11 + 8 + 2 unequal charges on the sphere S² with the Coulomb repulsion 1/r

21 classical particles lie on the unit sphere in ℝ³: 11 of kind A with charge q = 1, 8 of kind B with charge q = 2 and 2 of kind C with charge q = 4. A pair at chord distance r has the energy qq′ times 1/r. Enclose the lowest total energy E₀.

Bounds are rounded outwards (lower ones down, upper ones up). Unless stated otherwise, gaps come from the printed bounds.

With t = x·y = 1 − r²/2, two unit charges have f(t) = 1/(2 − 2t)^(1/2). The zonal polynomials of S² are P₁ = t, P₂ = (3t² − 1)/2, P₃ = (5t³ − 3t)/2, P₄ = (35t⁴ − 30t² + 3)/8, … By the addition theorem, Σ_ij z_i z_j P_k(t_ij) ≥ 0 for any weights z.

First take z = q. Then any h = Σ c_k P_k ≤ f with c₁, c₂, … ≥ 0 gives E₀ ≥ [1225c₀ − 75h(1)]/2, as Σq = 35 and Σq² = 75. That is the Delsarte–Yudin problem for M = 49/3 ≈ 16.333 equal particles. If their low multipoles vanished, a particle's partners would have Σ t^j = M⟨t^j⟩ − 1, with the uniform average ⟨t^j⟩, that is −1, 4.4444, −1, 2.2667, −1, 1.3333, … The best h of degree m touches f at the nodes t of their Gauss or Radau rule, with weights w, and proves 37.5 Σ w f. The table uses the unrounded t and w.
m | t (w) | f(t) | lower bound
1 | −0.065 (15.33) | 0.6851 | 393.9
2 | −1 (3.78), 0.240 (11.56) | 0.5000, 0.8113 | 422.3
3 | −0.616 (7.44), 0.454 (7.89) | 0.5563, 0.9566 | 438.3
4 | −1 (1.6), −0.371 (7.48), 0.539 (6.26) | 0.5000, 0.6039, 1.041 | 443.66
5 | −0.820 (3.66), −0.171 (6.36), 0.582 (5.31) | 0.5242, 0.6533, 1.094 | 445.64
6 | −1 (0.26), −0.789 (3.6), −0.157 (6.22), 0.584 (5.26) | 0.5000, 0.5286, 0.6573, 1.096 | 445.70

A single h touches f at the same t for all pairs, whatever their charges. Instead give pairs of the kinds a and b their own h_ab = c_ab + Σ G_k[a, b] P_k ≤ f. If the matrices G_k are positive semidefinite, each multipole term T_k = ½ Σ_ij q_i q_j G_k[a_i, a_j] P_k(t_ij) is nonnegative, and E is a constant plus Σ_pairs qq′(f − h_ab) + Σ T_k. A certificate of degree 3, checked in interval arithmetic, is
h_AA = 0.8251 + 0.564 P₁ + 0.317 P₂ + 0.164 P₃
h_AB = 0.8237 + 0.54 P₁ + 0.29 P₂ + 0.132 P₃
h_AC = 0.8157 + 0.498 P₁ + 0.242 P₂ + 0.089 P₃
h_BB = 0.8203 + 0.518 P₁ + 0.266 P₂ + 0.107 P₃
h_BC = 0.81 + 0.477 P₁ + 0.222 P₂ + 0.072 P₃
h_CC = 0.7978 + 0.441 P₁ + 0.186 P₂ + 0.049 P₃
The G_k pass an exact positivity test, with determinants 6.8×10⁻⁷, 1.6×10⁻⁷, 6.5×10⁻⁸. The constant is qq′c_ab for each pair, less ½q² Σ_k G_k[a, a] for each particle:
E₀ ≥ 55 × 0.8251 + 176 × 0.8237 + 88 × 0.8157 + 112 × 0.8203 + 128 × 0.81 + 16 × 0.7978 − 5.5 × 1.045 − 16 × 0.891 − 16 × 0.676 = 439.6322.

Semidefinite programs give the best certificates. The middle columns are the dual optimum's nearest shell with at least 0.05 partners, as t (partners), and are uncertified.
degree | A around A | A around B | A around C | B around B | B around C | C around C | lower bound | seconds
1 | 0.003 (10) | −0.027 (11) | −0.089 (11) | −0.057 (7) | −0.122 (8) | −0.19 (1) | 394.2 | 0.06
2 | 0.335 (7.8) | 0.293 (8.75) | 0.205 (6.75) | 0.249 (4.84) | 0.156 (6.52) | 0.052 (1) | 423.0 | 0.09
3 | 0.572 (6.09) | 0.519 (4.84) | 0.402 (5.76) | 0.462 (4.06) | 0.337 (4.33) | 0.195 (0.54) | 439.7 | 0.1
5 | 0.746 (3.93) | 0.674 (2.44) | 0.497 (5.12) | 0.594 (3.07) | 0.402 (3.68) | 0.182 (0.06) | 448.81 | 0.2
8 | 0.785 (1.5) | 0.702 (3.04) | 0.575 (6.02) | 0.596 (2.74) | 0.44 (1.44) | −0.253 (1) | 450.175 | 0.3
13 | 0.781 (1.55) | 0.703 (2.71) | 0.576 (6.82) | 0.609 (2.99) | 0.452 (0.61) | −0.22 (0.95) | 450.243 | 0.8
22 | 0.781 (1.53) | 0.703 (2.75) | 0.576 (6.79) | 0.609 (2.95) | 0.452 (0.64) | −0.225 (0.96) | 450.244 | 1.7

The best of 800 numerical descents (point group C1) has its nearest pairs in these ranges (up to four in a row).
pairs | t (partners) | energy of all such pairs
A around A | 0.8 to 0.73 (2.18), 0.36 to 0.22 (2), 0.09 to −0.03 (0.91), −0.1 (0.18) | 46.2688
A around B | 0.73 to 0.64 (2.88), 0.28 to −0.02 (3.13), −0.08 to −0.17 (0.88), −0.31 to −0.67 (3.25) | 145.2916
A around C | 0.6 to 0.51 (4), 0.11 (0.5), 0.05 to −0.01 (1), −0.1 (1) | 68.1536
B around B | 0.64 to 0.56 (2), 0.18 to 0.06 (1.5), −0.15 (0.25), −0.23 (0.25) | 85.8759
B around C | 0.5 to 0.45 (3), −0.08 (1.5), −0.18 to −0.24 (1.5), −0.68 to −0.74 (1.5) | 95.4939
C around C | −0.47 (1) | 9.3310
So 450.244 ≤ E₀ ≤ 450.415. Relative to the correlation energy (the 124.6 saved over random positions), the gap is 3.8% with a single h of degree 6, and with matrices 45% at degree 1, 22% at 2, 8.6% at 3, 1.3% at 5, 0.19% at 8, 0.14% at 13 and 0.14% at 22.

From unrounded values, the last gap comes from T₂ (13%), T₁ (12%), f − h on AB pairs (11%), f − h on AC pairs (7%) and other terms, each no larger (57% in all). In the degree-22 certificate, the top eigenvectors of G₁, G₂, …, times the charges, weight a C 3.32, 2.69, 1.94, 1.14, 0.32, −0.48, −1.21 times as much as an A, against the charge ratio 4.